A moment hierarchy for spins 5/2 on a rectified triangular prism

All 9 sites have spin s = 5/2. H = Σ J Sᵢ·Sⱼ over 18 bonds:
J = 1 on the path 1–2–…–9, 1–3, 1–5, 1–6, 2–6, 2–7, 3–8, 4–8, 4–9, 5–9, 7–9
It has 1.0×10⁷ states and 12 site symmetries. Enclose its ground-state energy E₀.

Bounds are rounded outwards (lower ones down, upper ones up). Gaps and percentages come from the printed bounds.

Luttinger–Tisza. The matrix J has det(x − J) = (x + 2)³(x + 1)²(x − 1)²(x − 2)(x − 4). Its lowest eigenvalue is −2 (3-fold), so J + μ ⪰ 0 for μ = 2. Then H + ½Σ μSᵢ² is a sum of squares, and E₀ ≥ −½Σ μ s(s+1) = −½(9×2×8.75) ≥ −78.750. With s² instead, unentangled states have ⟨H⟩ ≥ −56.250.

Or split H into solvable pieces and their symmetry images, and add up the minima. S(A) sums the spins on the sites A:
  0.5 S(1,2,3)² ≥ 0.5×(1/2)×(3/2) = 0.375; likewise S(1,5,6)², S(2,6,7)², S(3,4,8)², S(4,5,9)² and S(7,8,9)²
Subtract the squares' s(s+1) terms, 9×8.75 = 78.75. So E₀ ≥ 6×0.375 − 78.75 = −76.5. Luttinger–Tisza's optimum would make 0.5 S(1,2,3)² ≈ 0.00, below its minimum.

From above, couple spins of sizes a and b to c (a ⊗ b → c), step by step. In a coupled state Sᵢ acts as gᵢS(A) (projection theorem), with g = 1 at first. Joining A to B adds the energy K times the product S(A)·S(B), where K = Σ J gᵢgⱼ over the bonds between them:
  Align S(1,4,7) to 15/2: g = 1/3.
  Align S(2,5,8) to 15/2: g = 1/3.
  Align S(3,6,9) to 15/2: g = 1/3.
  S(2,5,8) with S(3,6,9), 15/2 ⊗ 15/2 → 7: product (56 − 63.75 − 63.75)/2 = −35.75, K = 6×1×(1/3)×(1/3) = 2/3, energy −143/6; g scales by 1/2 and 1/2.
  S(1,4,7) with S(2,3,5,6,8,9), 15/2 ⊗ 7 → 1/2: product (0.75 − 63.75 − 56)/2 = −59.5, K = 12×1×(1/6)×(1/3) = 2/3, energy −119/3.
So E₀ ≤ −143/6 − 119/3 = −63.5, with S = 1/2.

Matrix-product states of spin 1/2 keeping 10, 30, 100 and 284 multiplets (4 s) certify E₀ ≤ −63.786, −66.042, −66.284 and −66.285. From below, minimize ⟨H⟩ over moments that obey ⟨O†O⟩ ≥ 0 for O in a growing span of operators, and two commutator conditions that any ground state meets. Quadratics are Sᵢ·Sⱼ, Sᵢ×Sⱼ and the symmetric traceless tensors SᵢᵃSⱼᵇ (also with i = j). Gaps are relative to the best trial energy, −66.285:
  the identity and the 9 spins, which is Luttinger–Tisza with the best μ (6 moments, <0.1 s): E₀ ≥ −78.750, gap 19%
  + quadratics on the 18 bonds (59 moments, <0.1 s): E₀ ≥ −68.811, gap 3.8%
  + quadratics on all 36 pairs (80 moments, 0.1 s): E₀ ≥ −67.829, gap 2.3%
  + ⟨[H, Sᵢ·Sⱼ×Sₖ]⟩ = 0 (80 moments, <0.1 s): E₀ ≥ −67.731, gap 2.2%
  + ⟨[O†, [H, O]]⟩ ≥ 0 (80 moments, 0.4 s): E₀ ≥ −67.586, gap 2.0%
  + Sᵢ(Sⱼ·Sₖ) and Sᵢ·Sⱼ×Sₖ on connected sites (560 moments, 1 s): E₀ ≥ −66.696, gap 0.62%
So −7.4107 ≤ E₀/9 ≤ −7.3650. Entanglement gains at least −56.25 + 66.285 = 10.035, and the enclosure's width, 0.411, is 4.1% of that.

The quadratics gain 10.921 in reaching −67.829. That bound falls to −69.272 (13% of the gain lost) without Sᵢ·Sⱼ, falls to −77.219 (86% of the gain lost) without Sᵢ×Sⱼ and falls to −67.832 (under 1% of the gain lost) without the tensors.

Uncertified mean ⟨Sᵢ·Sⱼ⟩ in the last relaxation (trial state in brackets):
  distance 1: −3.29 (−3.34) on 6 pairs like 1–2, −3.91 (−3.85) on 12 pairs like 1–3
  distance 2: 5.86 (5.87) on 3 pairs like 1–4, 4.92 (5.13) on 6 pairs like 1–7, −2.56 (−2.63) on 6 pairs like 1–8, −1.47 (−1.79) on 3 pairs like 3–5
The pieces' gap of 15% arises as the trial state's unrounded correlations give 0.5 S(1,2,3)² ≈ 2.1 against 0.375.

With ⟨H⟩ at most the trial energy, quadratics and commutators certify that in any ground state ⟨Sᵢ·Sⱼ⟩, averaged over the 6 pairs like 1–2, is in [−3.75, −1.99], out of [−8.75, 6.25]. Likewise S(S+1) ≤ 4.8, so the total spin is at most 3/2.